BHe⁶⁺ at a bond length of 0.5: a short moment bootstrap, with its complete proof

An electron moves around two fixed nuclei on the z axis: A, of charge 5, at z = −0.25, and B, of charge 2, at z = 0.25. The boron nucleus is A, not B. The electron's distances are a from A and b from B. E is the ground-state energy. In atomic units, without the constant Coulomb energy between A and B,
  H = −∇²/2 + V, with V = −5/a − 2/b.
A large variational calculation gives a computed E, which guides the searches but is not used in the proofs. The task is to bound E from both sides without a basis set, by a proof that can be checked by hand.

Use the prolate spheroidal coordinates λ = 2(a + b) and μ = 2(a − b), and let p = λ² − μ², so that λ ≥ 1, −1 ≤ μ ≤ 1 and V = 12μ/p − 28λ/p. The lowest state is unique and has no nodes, so it is a function of λ and μ. With Δ = ∇²,
  |∇λ|² = 16(λ² − 1)/p, |∇μ|² = 16(1 − μ²)/p, ∇λ·∇μ = 0, Δλ = 32λ/p, Δμ = −32μ/p.

Let ψ be the lowest state, ⟨X⟩ the mean of X with weight |ψ|², and g = ∇ ln ψ. For any function f, ⟨f(H − E)⟩ = 0, which after integrating by parts reads
  ⟨f|g|²/2 + f(V − E) − Δf/4⟩ = 0.
For any vector field Y, integrating by parts gives
  ⟨Y·g + div Y/2⟩ = 0,
where div(h∇v) = ∇h·∇v + hΔv. Here Y and ∇f must stay bounded near the charges, have no jumps, and grow at most like a power, so that no boundary term is left. The bootstrap keeps a few of these identities, forgets that they come from a wave function, and allows any probability distribution of the configuration and of g that satisfies them. The bound is the lowest energy of any allowed distribution. An identity that this distribution already satisfies can't improve it alone. One that it violates may not either, if other distributions tie with it. To prove a bound, add the identities with multipliers, so that f and Y become sums. Completing the square in g gives
  ⟨f(V − E) − Δf/4 + div Y/2 − |Y|²/(2f)⟩ ≤ 0, provided that f ≥ 0.
So if the function in these brackets is nowhere negative with E₀ in place of E, then (E − E₀)⟨f⟩ ≥ 0, and E ≥ E₀. “Proved” means that this was verified rigorously for all configurations by Bernstein subdivision. Proved bounds are rounded outwards, the window comes from the printed bounds, and its percentage is rounded up. Limits are for ε → 0⁺, and a vanishing probability can still add to a mean that is large there. The distributions are rounded, so they meet even the kept identities only to within about 3% of their terms.

Each round scans a list of 10 simple identities for single additions, taking each f with its matching Y. It also looks for groups, by adding all the identities up to some degree and, if they gain, dropping the least useful in turn. It sets aside additions that gain too little, are numerically doubtful, or would bring more than 6 new identities or 11 in all. Of the rest it keeps the one with the largest estimate of ln(old gap/new gap)/(n + 1), even if another has a better bound. Here n is the number of identities added, and the gap is to the computed E. Any other additions shown are picked afterwards, and only if their bounds are worse and don't nearly tie. The tests on the distributions also come afterwards, and play no part in the choice.

Start with (1) and (2):
  (1) f = 1: ⟨|g|²⟩/2 + 12⟨μ/p⟩ − 28⟨λ/p⟩ − E = 0.
  (2) Y = ∇λ: ⟨∇λ·g⟩ + 16⟨λ/p⟩ = 0.
With f = 1 and Y = 2.5∇λ, E ≥ −50 is proved.
The allowed distribution with the lowest energy is about this one (computed), which no wave function has:
  probability 1 at λ = 1/ε + 1, μ = 0 (far away, in the midplane), with g = −2.5∇λ
  probability 5ε at λ = 1, μ = ε − 1 (at A), with g = −2.5∇λ

Round 1. Some of the candidate identities, tested on this distribution with E = −50:
  (3) Y = ∇μ: ⟨∇μ·g⟩ − 16⟨μ/p⟩ = 0.
    Here the left side is 0 + 40.0 ≈ 40.0.
  (4) f = λ: ⟨λ|g|²⟩/2 − 8⟨λ/p⟩ − 28⟨λ²/p⟩ + 12⟨λμ/p⟩ − E⟨λ⟩ = 0.
    Here the left side tends to +∞.
  (5) Y = λ∇λ: ⟨λ∇λ·g⟩ + 24⟨λ²/p⟩ − 8⟨1/p⟩ = 0.
    Here the left side tends to −∞.
  (6) Y = λ∇μ: ⟨λ∇μ·g⟩ − 16⟨λμ/p⟩ = 0.
    Here the left side is 0 + 40.0 ≈ 40.0.
  (7) Y = μ∇λ: ⟨μ∇λ·g⟩ + 16⟨λμ/p⟩ = 0.
    Here the left side is 0 − 40.0 ≈ −40.0.
  (8) f = μ: ⟨μ|g|²⟩/2 + 8⟨μ/p⟩ − 28⟨λμ/p⟩ + 12⟨μ²/p⟩ − E⟨μ⟩ = 0.
    Here the left side is 0 − 20.0 + 70.0 + 30.0 + 0 ≈ 80.0.
Adding identities to those kept so far would give (computed):
  (3): E ≥ −24
  (4) and (5): E ≥ −45
  (6): E ≥ −29
  (7): no gain (meaning under about 1% of what is left to gain)
  (7) and (8): E ≥ −42
Keep (3). With f = 1 and Y = 1.75∇λ + 0.75∇μ, E ≥ −24.5 is proved.

Round 2. Some of the candidate identities:
  (9) Y = μ²∇λ: ⟨μ²∇λ·g⟩ + 16⟨λμ²/p⟩ = 0.
  (10) f = μ²: ⟨μ²|g|²⟩/2 − 8⟨1/p⟩ + 24⟨μ²/p⟩ − 28⟨λμ²/p⟩ + 12⟨μ³/p⟩ − E⟨μ²⟩ = 0.
Adding identities to those kept so far would give (computed):
  (4) and (5): no gain
  (9) and (10): E ≥ −18.6
  (7): no gain
  (7) and (8): E ≥ −18.8
Keep (9) and (10). Leaving one of them out would give, for example (computed):
  (9) alone: no gain
  (10) alone: no gain
With none left out, the optimum is near f = 1 + 0.451μ² and Y = (1.46 + 0.657μ²)∇λ + 1.09∇μ.
The search goes on, and adds identities in one more round. A short proof is then sought for each round in turn, from the last back, and this is the latest round that gives one. The best bound proved along the way, by Bernstein subdivision, is E ≥ −17.21, with f = 1 + 0.34μ + 0.25μ² and Y = (1.37 + 0.46μ + 0.34μ²)∇λ + 0.97∇μ.

For a short proof, settle for E₀ = −19. Try larger and larger scales for the multipliers, rounding them to whole numbers one at a time and optimizing the rest again. The shortest proof found has f = 22 + 10μ² and Y = (32 + 15μ²)∇λ + 24∇μ. Then
  Δf = 320(1 − 3μ²)/p
  div Y = 32(32λ − 24μ + 15λμ²)/p
  |Y|² = 16(32 + 15μ²)²(λ² − 1)/p + 9216(1 − μ²)/p
  U = f(V − E₀) − Δf/4 + div Y/2 = −2(40 + 52λ + 60μ − 209p − 120μ² + 20λμ² − 60μ³ − 95μ²p)/p
No term of f is negative, so it remains to show that 2fU ≥ |Y|². Multiply by D = λ² − μ², which is positive:
  2DU = −160 − 208λ − 240μ + 836λ² − 356μ² − 80λμ² + 240μ³ + 380λ²μ² − 380μ⁴
  D|Y|² = −7168 + 16384λ² − 24576μ² + 15360λ²μ² − 3600μ⁴ + 3600λ²μ⁴
  N = D(2fU − |Y|²) = 3648 − 4576λ − 5280μ + 2008λ² + 15144μ² − 3840λμ² + 2880μ³ + 1360λ²μ² − 8320μ⁴ − 800λμ⁴ + 2400μ⁵ + 200λ²μ⁴ − 3800μ⁶
N/(Df²) is lowest near λ = 1.4, μ = 0.21, so try simple squares, including some that are small there, along with factors that can't be negative in any configuration, and choose among them by linear programming:
  N = 600(1 − 4μ)²(1 − μ²) + 100(4 − 3λ)² + 20μ²(2 − λ)²(27 + 10μ²) + 20(1 − μ²)(λ² + 94μ² + 130μ⁴) + 240(1 + 5μ²)(1 + μ)(1 − μ)³ + 8(136 + 105μ²)(λ − 1)² + 120 + 64μ²
In the final forms, every term is a product of squares and of factors that are nonnegative in the allowed ranges, so N ≥ 0 everywhere, and E ≥ −19.

For an upper bound, try ψ = P exp(−S), with S = αλ and P a polynomial. With the parameters optimized (computed), a constant polynomial gives −14.11.
For one more term in it, 10 candidates are tried. The best, and a few of those that do clearly worse, would give:
  λμ: −15.55
  μ: −15.93
  μ³: −15.05
  λ³: −14.11
  λ²: −14.11
Keep μ.
The other nine are tried for the next term, and are listed in the same way:
  μ²: −16.56
  λ³: −15.93
  λ²: −15.93
  μ³: −15.95
  λμ: −15.93
Keep μ².

Take S = 4λ/3 and P = 3 − 3μ + 2μ². By the variational principle E ≤ ⟨WP² + |∇P|²/2⟩/⟨P²⟩, where ⟨X⟩ is now the mean of X with weight exp(−2S). Here
  W = V + ΔS/2 − |∇S|²/2 = 4(32 − 15λ + 27μ − 32λ²)/(9p)
  P² = 9 − 18μ + 21μ² − 12μ³ + 4μ⁴
  |∇P|²/2 = 8(9 − 24μ + 7μ² + 24μ³ − 16μ⁴)/p
The volume element is proportional to λ² − μ², with μ from −1 to 1 and λ from 1 to ∞. Every integrand is then a polynomial times exp(−kλ), and the integrals Aₙ of λⁿ exp(−kλ) obey Aₙ = A₀ + nAₙ₋₁/k.
With the exact means, ⟨P²⟩ ≈ 15.521 and ⟨WP² + |∇P|²/2⟩ ≈ −256.86, which proves E ≤ −16.54.

Together, −19 ≤ E ≤ −16.54, a window of 2.46. The continuum starts at 0, so the state is bound, and the window is at most 15% of its binding energy.